Binary alloy on the bcc lattice, with V₁, V₂, V₃ and V₄

The infinite bcc lattice consists of the integer points (x, y, z) with all three coordinates even or all odd, with metric R² = x² + y² + z². Each site has an occupation n = 0 or 1, and H = Σ V nᵢnⱼ, counting each pair once, with couplings labelled by symmetry class. A solute atom has n = 1, and a host atom n = 0.

class | R² | example | pairs per site
1 | 3 | (0,0,0) to (1,1,1) | 4
2 | 4 | (0,0,0) to (2,0,0) | 3
3 | 8 | (0,0,0) to (2,2,0) | 6
4 | 11 | (0,0,0) to (3,1,1) | 12

Bound the least energy per site E₀ at each concentration θ from 0 to 1/2, for (V₁, V₂, V₃, V₄) = (6, 5, 1, 1), (6, 5, 3, 1), (4, 4, −1, 1) and (6, −2, 1, −1).

With spatial averages θ = ⟨n⟩ and P = ⟨nᵢnⱼ⟩, the energy per site is E = 4V₁P₁ + 3V₂P₂ + 6V₃P₃ + 12V₄P₄. An inequality that holds in every state of a small cluster can be averaged over all the cluster's symmetry images. That makes it a linear constraint on these moments in any configuration, periodic or not. Below, a, b, c, … are the values on a cluster's sites, in order, and brackets give the classes of their pairs. Coexisting domains of two structures attain the chord between their points (θ, E). Kanamori's method proves a chord to be E₀ by writing E minus the chord as a sum of nonnegative terms.

For (6, 5, 1, 1), E = 24P₁ + 15P₂ + 6P₃ + 12P₄. A search of periodic cells suggests these structures, with moments (θ, P₁, P₂, P₃, P₄):
I: the pure host; (0, 0, 0, 0, 0); E = 0
II: solute atoms only at (0,0,0), with periods (2,2,2), (2,−2,2), (−2,2,2) (8-site cell, space group Im-3m); (1/8, 0, 0, 0, 0); E = 0
III: solute atoms only where x + y + z ≡ 0 mod 4 (4-site cell, D0₃ order); (1/4, 0, 0, 1/4, 0); E = 3/2
IV: solute atoms only at (0,0,0), (2,0,0), (0,2,0), with periods (2,2,2), (2,−2,2), (−2,2,2) (8-site cell, space group Im-3m); (3/8, 0, 1/4, 1/4, 0); E = 21/4
V: solute atoms only where x ≡ 0 mod 2 (2-site cell, B2 order); (1/2, 0, 1/2, 1/2, 0); E = 21/2

Chord I–II is exact, as E = 24P₁ + 15P₂ + 6P₃ + 12P₄ ≥ 0.
On the 8-site cluster a (−1,1,−1), b (1,1,−1), c (0,0,0), d (2,0,0), e (0,2,0), f (2,2,0), g (−1,1,1), k (1,1,1) [ac, ae, bc, bd, be, bf, cg, ck, dk, eg, ek, fk in class 1; ab, ag, bk, cd, ce, df, ef, gk in 2; ak, bg, cf, de in 3; ad, af, dg, fg in 4], the integer N = a+b+c+d+e+f+g+k has ⟨N⟩ = 8θ and ⟨N²⟩ = 8θ + 24P₁ + 16P₂ + 8P₃ + 8P₄, so (N−1)(N−2) ≥ 0 gives L₁ = 1 − 8θ + 12P₁ + 8P₂ + 4P₃ + 4P₄ ≥ 0.
Chord II–III is exact, as E − (12θ − 3/2) = (3/2)L₁ + 6P₁ + 3P₂ + 6P₄ ≥ 0.
On the tetrahedron a (3,1,−1), b (0,0,0), c (0,2,0), d (3,1,1) [ad, bc in 2; ab, ac, bd, cd in 4], N = a+b+c+d has ⟨N⟩ = 4θ and ⟨N²⟩ = 4θ + 4P₂ + 8P₄, so (N−1)(N−2) ≥ 0 gives L₂ = 1 − 4θ + 2P₂ + 4P₄ ≥ 0.
On the sites of L₁, N = a+b+c+d+e+f+g+k has ⟨N⟩ = 8θ and ⟨N²⟩ = 8θ + 24P₁ + 16P₂ + 8P₃ + 8P₄, so (N−2)(N−3) ≥ 0 gives L₃ = 3 − 16θ + 12P₁ + 8P₂ + 4P₃ + 4P₄ ≥ 0.
Chord III–IV is exact, as E − (30θ − 6) = (3/2)L₂ + (3/2)L₃ + 6P₁ ≥ 0.
On a (1,1,−1), b (0,0,0), c (2,0,0), d (0,2,0), e (−1,1,1), f (1,1,1) [ab, ac, ad, be, bf, cf, de, df in 1; af, bc, bd, ef in 2; ae, cd in 3; ce in 4], N = a+b+c+d+e+f has ⟨N⟩ = 6θ and ⟨N²⟩ = 6θ + 16P₁ + 8P₂ + 4P₃ + 2P₄, so (N−2)(N−3) ≥ 0 gives L₄ = 3 − 12θ + 8P₁ + 4P₂ + 2P₃ + P₄ ≥ 0.
Chord IV–V is exact, as E − (42θ − 21/2) = (3/2)L₂ + 3L₄ + 3P₄ ≥ 0.

The formation energies E − 57θ are −57/8 (II), −51/4 (III), −129/8 (IV) and −18 (V). A linear program at fixed θ also bounds E₀, starting from the range that the one-site moment leaves each term alone (Fréchet's inequalities). The table gives its bound at the θ of II, III, IV and V as larger clusters are admitted, and the worst gap there, relative to the 15/4 by which V beats a random arrangement with the same θ, which has E = 57/4.

θ | 1/8 | 1/4 | 3/8 | 1/2 | gap
each term alone (Fréchet) | 0 | 0 | 0 | 0 | 280%
plus L on ≤ 4 sites | 0 | 0 | 3/2 | 3 | 200%
plus L on ≤ 6 sites | 0 | 0 | 21/4 | 21/2 | 40%
plus L on ≤ 8 sites | 0 | 3/2 | 21/4 | 21/2 | 0

For (6, 5, 3, 1), E = 24P₁ + 15P₂ + 18P₃ + 12P₄. The candidates are:
I: θ = 0, E = 0
II: θ = 1/8, E = 0
VI: solute atoms only at (0,0,0), with periods (1,1,1), (−1,3,−1), (−1,−1,3) (4-site cell, space group R-3m); (1/4, 1/16, 0, 0, 1/16); E = 9/4
VII: solute atoms only at (0,0,0), (1,1,1), (1,1,3), with periods (2,2,2), (2,−2,2), (−2,2,2) (8-site cell, space group Fmmm); (3/8, 1/8, 1/12, 1/12, 1/8); E = 29/4
VIII: solute atoms only where x − z ≡ 0 mod 4 (2-site cell, space group Cmmm); (1/2, 1/4, 1/6, 1/6, 1/4); E = 29/2

Chord I–II is exact, as E = 24P₁ + 15P₂ + 18P₃ + 12P₄ ≥ 0.
On a (1,−1,−1), b (−1,1,−1), c (0,0,0), d (2,0,0), e (0,2,0), f (−1,−1,1), g (1,1,1), k (0,0,2) [ac, ad, bc, be, cf, cg, dg, eg, fk, gk in 1; cd, ce, ck in 2; ab, af, ag, bf, bg, de, dk, ek, fg in 3; ae, ak, bd, bk, df, ef in 4], N = a+b+c+d+e+f+g+k has ⟨N⟩ = 8θ and ⟨N²⟩ = 8θ + 20P₁ + 6P₂ + 18P₃ + 12P₄, so (N−1)(N−2) ≥ 0 gives L₅ = 1 − 8θ + 10P₁ + 3P₂ + 9P₃ + 6P₄ ≥ 0.
Chord II–VI is exact, as E − (18θ − 9/4) = (3/4)L₁ + (3/2)L₅ + (9/2)P₂ + (3/2)P₃ ≥ 0.
On the square a (0,0,0), b (2,0,0), c (0,2,0), d (2,2,0) [ab, ac, bd, cd in 2; ad, bc in 3], N = a+b+c+d has ⟨N⟩ = 4θ and ⟨N²⟩ = 4θ + 8P₂ + 4P₃, so (N−1)(N−2) ≥ 0 gives L₆ = 1 − 4θ + 4P₂ + 2P₃ ≥ 0.
On a (0,0,0), b (2,0,0), c (0,2,0), d (1,1,1), e (3,1,1), f (1,3,1), g (0,0,2), k (1,1,3) [ad, bd, be, cd, cf, dg, gk in 1; ab, ac, ag, de, df, dk in 2; bc, bg, cg, ef, ek, fk in 3; ae, af, ak, bf, bk, ce, ck, eg, fg in 4], N = a+b+c+d+e+f+g+k has ⟨N⟩ = 8θ and ⟨N²⟩ = 8θ + 14P₁ + 12P₂ + 12P₃ + 18P₄, so (N−2)(N−3) ≥ 0 gives L₇ = 3 − 16θ + 7P₁ + 6P₂ + 6P₃ + 9P₄ ≥ 0.
On the sites of L₅, N = a+b+c+d+e+f+g+k has ⟨N⟩ = 8θ and ⟨N²⟩ = 8θ + 20P₁ + 6P₂ + 18P₃ + 12P₄, so (N−2)(N−3) ≥ 0 gives L₈ = 3 − 16θ + 10P₁ + 3P₂ + 9P₃ + 6P₄ ≥ 0.
Chord VI–VII is exact, as E − (40θ − 31/4) = (23/28)L₃ + L₆ + (1/21)L₇ + (29/21)L₈ ≥ 0.
On the sites of L₁, N = a+b+c+d+e+f+g+k has ⟨N⟩ = 8θ and ⟨N²⟩ = 8θ + 24P₁ + 16P₂ + 8P₃ + 8P₄, so (N−3)(N−4) ≥ 0 gives L₉ = 3 − 12θ + 6P₁ + 4P₂ + 2P₃ + 2P₄ ≥ 0.
On the sites of L₇, N = a+b+c+d+e+f+g+k has ⟨N⟩ = 8θ and ⟨N²⟩ = 8θ + 14P₁ + 12P₂ + 12P₃ + 18P₄, so (N−3)(N−4) ≥ 0 gives L₁₀ = 6 − 24θ + 7P₁ + 6P₂ + 6P₃ + 9P₄ ≥ 0.
On the sites of L₅, N = a+b+c+d+e+f+g+k has ⟨N⟩ = 8θ and ⟨N²⟩ = 8θ + 20P₁ + 6P₂ + 18P₃ + 12P₄, so (N−3)(N−4) ≥ 0 gives L₁₁ = 6 − 24θ + 10P₁ + 3P₂ + 9P₃ + 6P₄ ≥ 0.
Chord VII–VIII is exact, as E − (58θ − 29/2) = L₆ + (23/14)L₉ + (1/21)L₁₀ + (29/21)L₁₁ ≥ 0.
The formation energies E − 69θ are −69/8 (II), −15 (VI), −149/8 (VII) and −20 (VIII). At θ = 1/2 the linear program's bound, with Fréchet's inequalities always kept, drops from 29/2 to 27/2 without L₆, 2361/166 without L₉, 1419/98 without L₁₀ and 551/42 without L₁₁. No other single L matters there.

For (4, 4, −1, 1), E = 16P₁ + 12P₂ − 6P₃ + 12P₄. The candidates are:
I: θ = 0, E = 0
III: θ = 1/4, E = −3/2
V: θ = 1/2, E = 3

On (0,0,0), (2,2,0) [in class 3], L₁₂ = ⟨b(1−a)⟩ = θ − P₃ ≥ 0.
Chord I–III is exact, as E + 6θ = 6L₁₂ + 16P₁ + 12P₂ + 12P₄ ≥ 0.
On the tetrahedron a (0,0,0), b (2,0,0), c (1,−1,1), d (1,1,1) [ac, ad, bc, bd in 1; ab, cd in 2], N = a+b+c+d has ⟨N⟩ = 4θ and ⟨N²⟩ = 4θ + 8P₁ + 4P₂, so (N−1)(N−2) ≥ 0 gives L₁₃ = 1 − 4θ + 4P₁ + 2P₂ ≥ 0.
Chord III–V is exact, as E − (18θ − 6) = 3L₂ + 6L₁₂ + 3L₁₃ + 4P₁ ≥ 0.
The formation energies E − 34θ are −10 (III) and −14 (V).

For (6, −2, 1, −1), E = 24P₁ − 6P₂ + 6P₃ − 12P₄. The candidates are:
I: θ = 0, E = 0
IX: solute atoms only where z ≡ 0 mod 3 (3-site cell, C11b order); (1/3, 0, 2/9, 1/9, 1/9); E = −2
X: solute atoms only where 3x − z ≡ 0, 2 mod 8 (4-site cell, space group Imma); (1/2, 1/8, 1/3, 1/4, 7/24); E = −1

On a (0,0,0), b (1,1,1), c (3,1,1), d (0,2,2) [ab, bd in 1; bc in 2; ad in 3; ac, cd in 4], N = a+b−c+d has ⟨N⟩ = 2θ and ⟨N²⟩ = 4θ + 4P₁ − 2P₂ + 2P₃ − 4P₄, so N(N−1) ≥ 0 gives L₁₄ = θ + 2P₁ − P₂ + P₃ − 2P₄ ≥ 0.
Chord I–IX is exact, as E + 6θ = 6L₁₄ + 12P₁ ≥ 0.
On (−2,0,0), (0,0,0), (1,1,1) [bc in 1; ab in 2; ac in 4], (b+c−a)(b+c−a−1) ≥ 0 gives L₁₅ = θ + P₁ − P₂ − P₄ ≥ 0.
On the centred tetrahedron a (0,0,0), b (2,2,0), c (1,1,1), d (2,0,2), e (0,2,2) [ac, bc, cd, ce in 1; ab, ad, ae, bd, be, de in 3], N = a+b+2c+d+e has ⟨N⟩ = 6θ and ⟨N²⟩ = 8θ + 16P₁ + 12P₃, so (N−2)(N−3) ≥ 0 gives L₁₆ = 3 − 11θ + 8P₁ + 6P₃ ≥ 0.
On the sites of L₇, N = a+b+c+3d−e−f+g−k has ⟨N⟩ = 4θ and ⟨N²⟩ = 16θ + 18P₁ − 12P₂ + 12P₃ − 18P₄, so (N−1)(N−2) ≥ 0 gives L₁₇ = 1 + 2θ + 9P₁ − 6P₂ + 6P₃ − 9P₄ ≥ 0.
On a (−1,1,−1), b (1,1,−1), c (0,0,0), d (2,0,0), e (0,2,0), f (2,2,0), g (1,−1,1), k (−1,1,1), l (1,1,1), m (0,0,2), add these lines, whose means follow the arrows:
  4(a + f) − 2(d + k) − 3(b + c + e + g + l + m) → −14θ
  5(ck + dl) + 4(cg + lm) + 3(ac + bc + bd + dg + ek + el + fl + gm + km) + 2(ae + bf) + be − 2cl → 48P₁
  bl + ce − (cm + gl) − 2(ab + cd + ef + kl) → −8P₂
  3(dm + gk) + bg + bk + de + em − 2(al + cf) → 6P₃
  −(bm + eg) − 2(af + dk) − 3(am + fg) − 4(ad + fk) → −20P₄
Over 2¹⁰ states the least sum is −8, so L₁₈ = 4 − 7θ + 24P₁ − 4P₂ + 3P₃ − 10P₄ ≥ 0.
Chord IX–X is exact, as E − (6θ − 4) = (2/13)L₁₅ + (2/13)L₁₆ + (6/13)L₁₇ + (10/13)L₁₈ ≥ 0.
The formation energies E − 12θ are −6 (IX) and −7 (X). At θ = 1/2 the linear program's bound drops from −1 to −86/85 without L₁₅, −60/59 without L₁₆, −7/6 without L₁₇ and −6/5 without L₁₈. No other single L matters there.

The searches whose results were kept took 0.5 s, with candidate clusters and inequalities already listed.